Two electrons and a fixed charge of −1 in a cavity of radius 15: a lower bound from the local energy, built term by term

Electrons 1 and 2 move around a fixed centre of charge −1. Their distances from it are a and b, and from each other u, and ∇ acts on the coordinates of both. A hard wall confines them to a ≤ 15 and b ≤ 15. E is the ground-state energy. In atomic units
  H = −∇²/2 + V, with V = 1/a + 1/b + 1/u.
A large variational calculation gives E ≈ 0.353942 (computed). The task is to prove a lower bound without a basis set.

Use Hylleraas's coordinates s = a + b, t = a − b and u. Let p = ab, and let c = (a² + b² − u²)/(2ab) be the cosine of the angle at the centre. So V = 1/u + s/p, and the configurations are |t| ≤ u ≤ s, with a ≤ 15 and b ≤ 15. The lowest state is unique and has no nodes, so it is a function of s, t and u that is even in t. With Δ = ∇²,
  |∇s|² = 2, |∇t|² = 2, |∇u|² = 2, ∇s·∇t = 0, ∇s·∇u = s(1 − c)/u, ∇t·∇u = t(1 + c)/u, Δs = 2s/p, Δt = −2t/p, Δu = 4/u.

The local energy of φ = exp(−S) is
  W = Hφ/φ = V + ΔS/2 − |∇S|²/2.
For any state ψ of this form, integration by parts gives ⟨ψ|H − W|ψ⟩ = ∫|∇ψ − ψ∇φ/φ|²/2 ≥ 0, so E ≥ inf W (Barta's inequality). Here S must be finite inside the region. It may have cusps, but no kink across a surface, which would add a delta function to W. W is concave in the coefficients of S, so optimizing them is a convex problem with one constraint for each configuration, and only a few constraints are active. Adding a multiple of f to S changes W at the rate Δf/2 − ∇S·∇f. It can raise the best bound by at most its coefficient times the sum of these rates, weighted by the active constraints' Lagrange multipliers. Limits are for ε → 0⁺. Where W diverges, the constraint is that its leading coefficient is not negative, and the rates are those of that coefficient. The rates use the printed coefficients. Multipliers and optimized values are only computed. The multipliers add up to 1, apart from those where W diverges, and negligible ones are left out. “Proved” means that W ≥ the bound, with its denominators cleared, was verified rigorously for all configurations by Bernstein subdivision. Proved bounds are rounded down, and the gaps and their percentages come from the bounds and E as printed.

Start with S = αs + βu + γ(ln(225 − a²) + ln(225 − b²)), for which
  W = (2β + 1)/u − β² + (α + 1)s/p − 3γ/(225 − a²) − 2γa²/(225 − a²)² − 3γ/(225 − b²) − 2γb²/(225 − b²)² − (α − γa/(225 − a²) − γb/(225 − b²))² − (γb/(225 − b²) − γa/(225 − a²))² − βs(1 − c)(α − γa/(225 − a²) − γb/(225 − b²))/u − βt(1 + c)(γb/(225 − b²) − γa/(225 − a²))/u.
With γ = −1, β = −0.1 and α = 0, E ≥ 0.307 is proved, which leaves a gap of 0.047 to the computed E.
At the optimum, the active constraints are:
  (1) s = 21.4, t = 0, u = 18.7 (122° apart as seen from the centre): multiplier 1
  (2) s = 30 − ε, t = 0, u = ε (electrons 1 and 2 together, both at the wall): ε²W → −4γ² − 4γ, multiplier 0.014
Constraint (1) lies on t = 0, where
  W = −β²(s² − u²)/s² + 4(α + 1)/s + (2β + 1)/u − 24γ/(900 − s²) − 16γs²/(900 − s²)² − (α + βu/s − 4γs/(900 − s²))².

Each new term comes from a scan of simple ones, with constants sized from the variational wave function. Every candidate in turn is added, with all the coefficients roughly optimized, and one is picked by how much of the gap it closes, with a penalty for a long Δf. The other candidates shown are sampled afterwards, favouring those that gain, but leaving out any that beat it or nearly tie. Pairs of the candidates shown are tried too, though some may be skipped. A pair is kept only if it looks clearly better than those tried that include the term picked and have no tiny coefficient. The search also tries dropping a term that it added earlier, or changing any constant in it. These tries are reported only when they are adopted.

Round 1. About 90 candidates are tried for a term δf, including these:
  f = ln(50 + u), Δf = 4/(u(50 + u)) − 2/(50 + u)².
  f = t²u, Δf = 4t²(2 + c)/u + 4u − 4t²u/p.
  f = ln(100 + u²), Δf = 12/(100 + u²) − 8u²/(100 + u²)².
  f = a² + b², Δf = 12.
  f = u/(50 + s), Δf = 4/(u(50 + s)) − 2s(1 − c)/(u(50 + s)²) − 2su/(p(50 + s)²) + 4u/(50 + s)³.
The rates are left out, because not all their weighted sums are reliable.
With all the coefficients optimized again:
  f | best δ | bound
  ln(50 + u) | −33 | 0.313
  t²u | 0.00050 | 0.325
  ln(100 + u²) | −3.5 | 0.313
  a² + b² | 0.020 | 0.343
  u/(50 + s) | −56 | 0.320
Keep a² + b², so that S = αs + βu + γ(ln(225 − a²) + ln(225 − b²)) + δ(a² + b²).
With δ = 0.02, γ = −0.98, β = −0.07 and α = −0.457, E ≥ 0.3423 is proved, which leaves a gap of 0.012.
At the optimum, the active constraints are:
  (1) s = 19.2, t = 2.9, u = 19.2 (in line on opposite sides of the centre): multiplier 0.89
  (2) s = 27.5, t = 0, u = 14.2 (62° apart as seen from the centre): multiplier 0.11

Round 2. About 80 candidates are tried for a term ηf, including these:
  f = ln(10 + t²), Δf = 4/(10 + t²) − 4t²/(p(10 + t²)) − 8t²/(10 + t²)².
  f = u²/(20 + u), Δf = 12/(20 + u) − 12u/(20 + u)² + 4u²/(20 + u)³.
  f = u/(20 + s)², Δf = 4/(u(20 + s)²) − 4s(1 − c)/(u(20 + s)³) − 4su/(p(20 + s)³) + 12u/(20 + s)⁴.
  f = u/(5 + s), Δf = 4/(u(5 + s)) − 2s(1 − c)/(u(5 + s)²) − 2su/(p(5 + s)²) + 4u/(5 + s)³.
  f = t²u², Δf = 4t²(5 + 2c) + 4u² − 4t²u²/p.
With all the coefficients optimized again:
  f | rates at (1), (2) | weighted sum | best η | bound
  ln(10 + t²) | −0.072, 0.2 | −0.042 | no gain (meaning under about 1% of what is left to gain)
  u²/(20 + u) | 0.072, −0.37 | 0.023 | 0.24 | 0.3455
  u/(20 + s)² | −0.000086, 0.00013 | −0.000062 | −140 | 0.3485
  u/(5 + s) | −0.0036, 0.0014 | −0.0031 | −2.4 | 0.3487
  t²u² | 230, 400 | 250 | 0.0000045 | 0.3430
Keep u/(5 + s), so that S = αs + βu + γ(ln(225 − a²) + ln(225 − b²)) + δ(a² + b²) + ηu/(5 + s).
With η = −2.4, δ = 0.02, γ = −1, β = −0.01 and α = −0.502, E ≥ 0.3483 is proved, which leaves a gap of 0.0056.
At the optimum, the active constraints are:
  (1) s = 16.5, t = 0, u = 16.2 (158° apart as seen from the centre): multiplier 0.5499994
  (2) s = 25, t = 0, u = 20.7 (112° apart as seen from the centre): multiplier 0.45
  (3) s = 29.99, t = 0, u = 2 (8° apart as seen from the centre): multiplier 0.0000006
  (4) s = ε + ε², t = 0, u = ε² (both at the centre, in the same direction from the centre): ε²W → 2β + 2η/5 + 1, multiplier 0.0036

Round 3. About 80 candidates are tried for a term ζf, including these:
  f = 1/(10 + s + u), Δf = −4/(u(10 + s + u)²) − 2s/(p(10 + s + u)²) + 8/(10 + s + u)³ + 4s(1 − c)/(u(10 + s + u)³).
  f = ln(20 + t²), Δf = 4/(20 + t²) − 4t²/(p(20 + t²)) − 8t²/(20 + t²)².
  f = st², Δf = 4s − 2st²/p.
  f = a⁴ + b⁴, Δf = 20a² + 20b².
  f = t²/u, Δf = −4t²(1 + c)/u³ + 4/u − 4t²/(up).
Two more from the sample are left out, because their weighted sums of rates are unreliable.
With all the coefficients optimized again:
  f | rates at (1), (2), (3), (4) | weighted sum | best ζ | bound
  1/(10 + s + u) | −0.00033, 0.00034, 0.24, −0.02 | −0.00010 | −35 | 0.3500
  ln(20 + t²) | 0.1, 0.1, 0.1, 0 | 0.1 | 0.0078 | 0.3493
  st² | 33, 50, 60, 0 | 41 | 0.000037 | 0.3496
  a⁴ + b⁴ | 1820, −2220, −5390000, 0 | −1.2 | no gain
  t²/u | 0.12, 0.097, 1, 2 | 0.12 | 0.010 | 0.3494
Keep 1/(10 + s + u), so that S = αs + βu + γ(ln(225 − a²) + ln(225 − b²)) + δ(a² + b²) + ηu/(5 + s) + ζ/(10 + s + u).
With ζ = −40, η = −4, δ = 0.0215, γ = −1, β = 0.01 and α = −0.5725, E ≥ 0.3498 is proved, which leaves a gap of 0.0041.
At the optimum, the active constraints are:
  (1) s = 17.6, t = 0, u = 14.7 (113° apart as seen from the centre): multiplier 0.48
  (2) s = 25, t = 0, u = 20.6 (111° apart as seen from the centre): multiplier 0.3
  (3) s = 20.2, t = 5.6, u = 20.2 (in line on opposite sides of the centre): multiplier 0.22
  (4) s = 30 − ε, t = 0, u = ε (electrons 1 and 2 together, both at the wall): ε²W → −4γ² − 4γ, multiplier 0.0056

Round 4. About 70 candidates are tried for a term κf, including these:
  f = t²/(5 + s)³, Δf = 4/(5 + s)³ − 4t²/(p(5 + s)³) − 6st²/(p(5 + s)⁴) + 24t²/(5 + s)⁵.
  f = a⁴ + b⁴.
  f = t²u/s², Δf = 4t²(1 + 2c)/(s²u) + 4u/s² + 12t²u/s⁴ − 8t²u/(s²p).
  f = st².
  f = ln(3 + t²), Δf = 4/(3 + t²) − 4t²/(p(3 + t²)) − 8t²/(3 + t²)².
  f = ln(5 + u), Δf = 4/(u(5 + u)) − 2/(5 + u)².
With all the coefficients optimized again:
  f | rates at (1), (2), (3), (4) | weighted sum | best κ | bound
  t²/(5 + s)³ | 0.00017, 0.000074, −0.00028, 0 | 0.000042 | 5.8 | 0.3502
  a⁴ + b⁴ | 1870, −2220, −1260, 0 | −46 | no gain
  t²u/s² | 0.095, 0.066, −0.26, 0 | 0.0082 | no gain
  st² | 35, 50, −110, 0 | 7.6 | 0.000018 | 0.3501
  ln(3 + t²) | 0.67, 0.67, −0.26, 0 | 0.47 | 0.0011 | 0.3502
  ln(5 + u) | 0.0137, −0.0170, −0.00832, 0 | −0.00035 | −1.9 | 0.3503
Keep ln(5 + u), so that S = αs + βu + γ(ln(225 − a²) + ln(225 − b²)) + δ(a² + b²) + ηu/(5 + s) + ζ/(10 + s + u) + κ ln(5 + u).
With κ = −2, ζ = −70, η = −2.8, δ = 0.021, γ = −0.997, β = 0.037 and α = −0.541, E ≥ 0.3501 is proved, which leaves a gap of 0.0038.
At the optimum, the active constraints are:
  (1) s = 17.7, t = 0, u = 14.6 (111° apart as seen from the centre): multiplier 0.4794
  (2) s = 20.2, t = 5.1, u = 20.2 (in line on opposite sides of the centre): multiplier 0.27
  (3) s = 25.3, t = 0, u = 21.5 (116° apart as seen from the centre): multiplier 0.25
  (4) s = 29.7, t = 0, u = 2 (8° apart as seen from the centre): multiplier 0.0006

Round 5. About 60 candidates are tried for a term νf, including these:
  f = u³/(5 + s)², Δf = 24u/(5 + s)² − 12su(1 − c)/(5 + s)³ − 4su³/(p(5 + s)³) + 12u³/(5 + s)⁴.
  f = t²u².
  f = st².
  f = t²/(100 + u²), Δf = 4/(100 + u²) − 4t²/(p(100 + u²)) − 4t²(5 + 2c)/(100 + u²)² + 16t²u²/(100 + u²)³.
  f = t²u.
One more from the sample is left out, because its weighted sum of rates is unreliable.
With all the coefficients optimized again:
  f | rates at (1), (2), (3), (4) | weighted sum | best ν | bound
  u³/(5 + s)² | 0.281, −0.222, −0.264, 0.0217 | 0.0088 | 0.0080 | 0.3504
  t²u² | 426, −1620, 925, 8 | −1.9 | no gain
  st² | 35, −77, 51, 59 | 8.8 | 0.000043 | 0.3505
  t²/(100 + u²) | 0.0064, −0.0065, 0.0036, 0.019 | 0.0022 | 0.52 | 0.3512
  t²u | 29, −80, 43, 4 | 3.1 | no gain
Keep t²/(100 + u²), so that S = αs + βu + γ(ln(225 − a²) + ln(225 − b²)) + δ(a² + b²) + ηu/(5 + s) + ζ/(10 + s + u) + κ ln(5 + u) + νt²/(100 + u²).
With ν = 0.5, κ = −2, ζ = −40, η = −2.6, δ = 0.0196, γ = −0.998, β = 0.03 and α = −0.4852, E ≥ 0.351 is proved, which leaves a gap of 0.0029.

So far, S = −0.4852s + 0.03u − 0.998(ln(225 − a²) + ln(225 − b²)) + 0.0196(a² + b²) − 2.6u/(5 + s) − 40/(10 + s + u) − 2 ln(5 + u) + 0.5t²/(100 + u²)
gives E ≥ 0.351. The gap is 6.3% of the first one. Optimized, all the terms give 0.3512, and leaving out one that was added earlier would give:
  without a² + b²: 0.325
  without u/(5 + s): 0.3482
  without 1/(10 + s + u): 0.3496
  without ln(5 + u): 0.3503

The search went further. Those steps are left out, as each gained little or was not proved, but they did lead to a better bound. The best one proved is E ≥ 0.3514, which leaves a gap of 0.0025, and comes from
  S = −0.4184s + 0.026u − 0.996(ln(225 − a²) + ln(225 − b²)) + 0.0183(a² + b²) − 1.5u/(5 + s) − 10/(10 + s + u) − 1.6 ln(5 + u) + 0.76t²/(100 + u²) − 0.5 ln(100 + u²).